Anticommuting sets for eleven Pauli strings on five qubits

Each site has a spin ½ with Pauli matrices X, Y, Z, and a string is a product of these. Enclose the lowest eigenvalue E₀ of
  (a) H = X₄ + Z₄ + Y₁X₂ + X₂X₃ − Z₂Z₃ + Z₂Z₄ − X₂X₅ − Y₃X₄ − X₁Z₃Z₄ − X₂Z₃X₄ + Z₂Z₄Z₅
  (b) H = −2X₄ + Z₄ − 3Y₁X₂ + 3X₂X₃ − Z₂Z₃ − 3Z₂Z₄ + X₂X₅ − Y₃X₄ + 2X₁Z₃Z₄ − 2X₂Z₃X₄ − 3Z₂Z₄Z₅

Bounds are rounded outwards (lower ones down, upper ones up). Percentages come from the rounded numbers as printed.

(a) Giving each term its own lowest eigenvalue, E₀ ≥ −11. These terms anticommute:
  X₄ with Z₄, Z₂Z₄, X₁Z₃Z₄, Z₂Z₄Z₅
  Z₄ with Y₃X₄, X₂Z₃X₄
  Y₁X₂ with Z₂Z₃, Z₂Z₄, X₁Z₃Z₄, Z₂Z₄Z₅
  X₂X₃ with Z₂Z₄, Y₃X₄, X₁Z₃Z₄, X₂Z₃X₄, Z₂Z₄Z₅
  Z₂Z₃ with X₂X₅, Y₃X₄, X₂Z₃X₄
  Z₂Z₄ with X₂X₅, Y₃X₄
  Y₃X₄ with X₂Z₃X₄, Z₂Z₄Z₅
  X₁Z₃Z₄ with X₂Z₃X₄
A sum Σ aP of mutually anticommuting strings squares to Σ a², so it is at least −√(Σ a²). Splitting the terms into such groups,
  Y₁X₂ − Z₂Z₃ ≥ −√(1 + 1) = −√2
  X₂X₃ − X₂Z₃X₄ − X₁Z₃Z₄ ≥ −√(1 + 1 + 1) = −√3
  X₄ + Z₂Z₄Z₅ ≥ −√(1 + 1) = −√2
  −Y₃X₄ + Z₄ ≥ −√(1 + 1) = −√2
  Z₂Z₄ − X₂X₅ ≥ −√(1 + 1) = −√2
and E₀ ≥ −4√2 − √3 ≥ −7.3890.

Putting a = ⟨P⟩ gives Σ⟨P⟩² ≤ 1 on any such set. These inequalities can be added with weights, even where the sets overlap. The weighted sets
  1 × {Y₁X₂, Z₂Z₃}
  2 × {Z₂Z₃, Y₃X₄, X₂Z₃X₄}
  3 × {X₄, Z₄}
  1 × {Y₁X₂, X₁Z₃Z₄}
  2 × {X₂X₃, X₁Z₃Z₄, X₂Z₃X₄}
  3 × {Z₂Z₄, X₂X₅}
  1 × {Y₁X₂, Z₂Z₄Z₅}
  2 × {X₂X₃, Y₃X₄, Z₂Z₄Z₅}
add up to 3⟨X₄⟩² + 3⟨Z₄⟩² + 3⟨Y₁X₂⟩² + 4⟨X₂X₃⟩² + 3⟨Z₂Z₃⟩² + 3⟨Z₂Z₄⟩² + 3⟨X₂X₅⟩² + 4⟨Y₃X₄⟩² + 3⟨X₁Z₃Z₄⟩² + 4⟨X₂Z₃X₄⟩² + 3⟨Z₂Z₄Z₅⟩² ≤ 15. By Cauchy–Schwarz, with each squared coupling divided by its coefficient in that sum,
  ⟨H⟩² ≤ 15·(1/3 + 1/3 + 1/3 + 1/4 + 1/3 + 1/3 + 1/3 + 1/4 + 1/3 + 1/4 + 1/3) = 205/4,
so E₀ ≥ −√205/2 ≥ −7.1590.

For an upper bound, start from the state with X₁ = Z₄ = −1, Z₂ = Z₃ = Z₅ = 1. With c = cos θ and s = sin θ, U = exp(iθG/2) has U†PU = cP + i·sPG if P anticommutes with G. Apply U in turn for
  G = Y₂Z₄X₅, c₁ = 15/17, s₁ = 8/17
  G = X₁X₂Y₄, c₂ = 24/25, s₂ = −7/25
  G = Y₂X₃Z₄Z₅, c₃ = 24/25, s₃ = −7/25
  G = Y₁Y₂Z₄Z₅, c₄ = 24/25, s₄ = −7/25
Only products of the fixed strings have nonzero means in the starting state, so ⟨X₄⟩ = ⟨Y₃X₄⟩ = 0, ⟨Z₄⟩ = −c₂ = −24/25, ⟨Y₁X₂⟩ = c₃s₄ = −168/625, ⟨X₂X₃⟩ = s₃c₄ = −168/625, ⟨Z₂Z₃⟩ = c₁c₂c₄ = 1728/2125, ⟨Z₂Z₄⟩ = −c₁c₃c₄ = −1728/2125, ⟨X₂X₅⟩ = s₁ = 8/17, ⟨X₁Z₃Z₄⟩ = c₂c₃c₄ = 13824/15625, ⟨X₂Z₃X₄⟩ = −s₂c₃ = 168/625, ⟨Z₂Z₄Z₅⟩ = −c₃c₄ = −576/625. This gives ⟨H⟩ = −24/25 − 168/625 − 168/625 − 1728/2125 − 1728/2125 − 8/17 − 13824/15625 − 168/625 − 576/625 ≤ −5.6696.

Hence −7.1590 ≤ E₀ ≤ −5.6696, a gap of 26% of the trial energy's depth below the spectrum's mean (at 0). Numerically (uncertified) E₀ ≈ −6.1651, so the lower bound has 67% of the slack. In the numerical ground state the sets have Σ⟨P⟩² ≈ 0.66, 0.62, 0.79, 0.76, 0.83, 0.79, 0.78, 0.82. Equality in the bound would need, among other things, ⟨X₄⟩ ≈ −0.70, ⟨Y₃X₄⟩ ≈ 0.52 and ⟨Y₁X₂⟩ ≈ −0.70, where that state has −0.46, 0.31 and −0.52.

(b) Term by term, E₀ ≥ −22. Grouping the terms,
  −3Y₁X₂ − 3Z₂Z₄ ≥ −√(9 + 9) = −3√2
  3X₂X₃ − 2X₂Z₃X₄ + 2X₁Z₃Z₄ ≥ −√(9 + 4 + 4) = −√17
  −Z₂Z₃ + X₂X₅ ≥ −√(1 + 1) = −√2
  −2X₄ − 3Z₂Z₄Z₅ ≥ −√(4 + 9) = −√13
  −Y₃X₄ + Z₄ ≥ −√(1 + 1) = −√2
and E₀ ≥ −5√2 − √13 − √17 ≥ −14.7998.

The weighted sets
  2 × {Y₁X₂, Z₂Z₃}
  2 × {X₄, Z₄}
  4 × {Y₁X₂, Z₂Z₄}
  5 × {X₂X₃, X₁Z₃Z₄, X₂Z₃X₄}
  2 × {Z₂Z₄, X₂X₅}
  1 × {Y₁X₂, Z₂Z₄Z₅}
  3 × {X₂X₃, Y₃X₄, Z₂Z₄Z₅}
  2 × {X₄, Z₂Z₄Z₅}
add up to 4⟨X₄⟩² + 2⟨Z₄⟩² + 7⟨Y₁X₂⟩² + 8⟨X₂X₃⟩² + 2⟨Z₂Z₃⟩² + 6⟨Z₂Z₄⟩² + 2⟨X₂X₅⟩² + 3⟨Y₃X₄⟩² + 5⟨X₁Z₃Z₄⟩² + 5⟨X₂Z₃X₄⟩² + 6⟨Z₂Z₄Z₅⟩² ≤ 21. By Cauchy–Schwarz,
  ⟨H⟩² ≤ 21·(4/4 + 1/2 + 9/7 + 9/8 + 1/2 + 9/6 + 1/2 + 1/3 + 4/5 + 4/5 + 9/6) = 8269/40,
so E₀ ≥ −14.3780.

For an upper bound, take these blocks side by side (unnormalized, with Z = 1 on ↑):
  (2 − i)|↑↑⟩ + 5|↑↓⟩ + (−1 − 2i)|↓↑⟩ + (−2 − 5i)|↓↓⟩ on sites 1 and 3, with ⟨Y₁⟩ = −15/16, ⟨X₃⟩ = 11/16, ⟨Y₃⟩ = 3/16, ⟨Z₃⟩ = −11/16, ⟨X₁Z₃⟩ = 5/16
  3|↑↑↑⟩ + |↑↑↓⟩ + 3|↑↓↑⟩ + 2|↑↓↓⟩ − 2|↓↑↑⟩ − |↓↑↓⟩ − 7|↓↓↑⟩ − 2|↓↓↓⟩ on sites 2, 4 and 5, with ⟨X₂⟩ = −64/81, ⟨Z₂⟩ = −35/81, ⟨X₄⟩ = 2/3, ⟨Z₄⟩ = −17/27, ⟨X₂X₄⟩ = −62/81, ⟨X₂X₅⟩ = −50/81, ⟨Z₂Z₄⟩ = ⟨Z₂Z₄Z₅⟩ = 5/9
A term's mean is the product of its parts' means in the blocks. This gives ⟨H⟩ = −2·(2/3) − 17/27 − 3·(−15/16)·(−64/81) + 3·(−64/81)·(11/16) − (−35/81)·(−11/16) − 3·(5/9) − 50/81 − (3/16)·(2/3) + 2·(5/16)·(−17/27) − 2·(−62/81)·(−11/16) − 3·(5/9) ≤ −11.6334.

Hence −14.3780 ≤ E₀ ≤ −11.6334, a gap of 24% of the trial energy's depth below the spectrum's mean (at 0). Numerically E₀ ≈ −12.7380, so the lower bound has 60% of the slack. In the ground state the sets have Σ⟨P⟩² ≈ 0.59, 0.65, 0.86, 0.94, 0.67, 0.91, 0.88, 0.84. Equality in the bound would need, among other things, ⟨Y₃X₄⟩ ≈ 0.49, ⟨X₂Z₃X₄⟩ ≈ 0.58 and ⟨X₄⟩ ≈ 0.73, where that state has 0.15, 0.42 and 0.57.